Rydberg blockade on a triangulated polyhedron with 15 vertices, at detuning Δ = 0

Among 15 atoms, the blockaded pairs are the path 1–2–…–15, 1–3, 1–4, 1–5, 1–6, 2–6, 2–8, 2–9, 3–9, 3–10, 4–10, 4–14, 5–7, 5–13, 5–14, 6–8, 7–12, 7–13, 8–11, 8–12, 9–11, 10–14, 10–15, 11–15, 12–15, 13–15. No such pair may be doubly excited. In units of half the Rabi frequency, H = −Σ σˣᵢ − Δk on the allowed configurations, where k counts excited atoms and Δ = 0. Bound the lowest energy E₀.

Bounds, including those on Hψ/ψ, ⟨k⟩ and the cliques' levels, are rounded outwards (lower ones down, upper ones up). Widths come from the printed bounds.

Keeping the blockade only inside the cliques {1,2,3}, {4,10,14}, {5,6,7}, {8,9,11}, {12,13,15} enlarges the space, which can only lower the energy. Each clique is then a superatom whose drive grows as √size, with lowest level −√3 > −1.733, so E₀ ≥ −5×1.733 = −8.665.

Off-diagonal elements are ≤ 0, so E₀ ≥ min Hψ/ψ for any ψ > 0 (Barta). The N(k) configurations with k excitations leave at most F(k) atoms free to be excited. Take ψ = 0.52ᵏ. Then Hψ/ψ (last column) is lowest for an excited set that leaves the most free:
k | N | such a set | its free atoms | F | −k/0.52 − 0.52F ≥
0 | 1 | {} | {1…15} | 15 | −7.8
1 | 15 | {1} | {7…15} | 9 | −6.61
2 | 66 | {1,7} | {9,10,11,14,15} | 5 | −6.45
3 | 87 | {4,6,9} | {12,13,15} | 3 | −7.33
4 | 21 | {1,7,9,14} | {} | 0 | −7.7
So this ψ gives E₀ ≥ −7.80. From above, ψ = 0.45ᵏ weights the rows by N×0.2025ᵏ ≈ 1, 3.04, 2.71, 0.722, 0.0353. The unrounded weights give ⟨k⟩ ≥ 1.434, so E₀ ≤ −(2/0.45)⟨k⟩ ≤ −6.37.

Now let ψ be any function of k. Barta gives E₀ ≥ −6.84 if every ratio r(k) = ψ(k+1)/ψ(k) has F(k)r(k) ≤ 6.84 − k/r(k−1). Rounding each down:
  r(0) = 6.84/15 → 0.456
  r(1) = (6.84 − 1/0.456)/9 → 0.516
  r(2) = (6.84 − 2/0.516)/5 → 0.592
  r(3) = (6.84 − 3/0.592)/3 → 0.59
and finally 6.84 − 4/0.59 ≈ 0.060 ≥ 0. This is a tridiagonal eigenproblem with squared off-diagonals (k+1)F(k) = 15, 18, 15, 12. Rayleigh's upper bound replaces F(k) by its mean (k+1)N(k+1)/N(k), giving 15, 2²×66/15 ≈ 17.6, 3²×87/66 ≈ 11.9, 4²×21/87 ≈ 3.86.

Barta's and Rayleigh's bounds, each optimized separately, with parameters counted after symmetry and widths relative to the 6.4317 that driving provably gains:
  ψ(k), from the two tridiagonal eigenvalues (4 parameters): [−6.8340, −6.3949], 6.8%
  a factor per excited atom (3 parameters): [−7.7460, −6.3987], 21%
  × a function of k (6 parameters): [−6.7596, −6.4151], 5.4%
  × a factor per free atom (9 parameters): [−6.4904, −6.4311], 0.92%
  × second-neighbour pair factors (14 parameters): [−6.4695, −6.4313], 0.59%
  eigenvector (all 190 configurations): [−6.4318, −6.4317]

Eigenvectors also give E₀ ≥ −6.0624 at Δ = −0.25 and −6.8328 at 0.25. By concavity in Δ, the ground state's ⟨k⟩ lies between 4(6.4317 − 6.0624) = 1.4772 and 4(6.8328 − 6.4317) = 1.6044.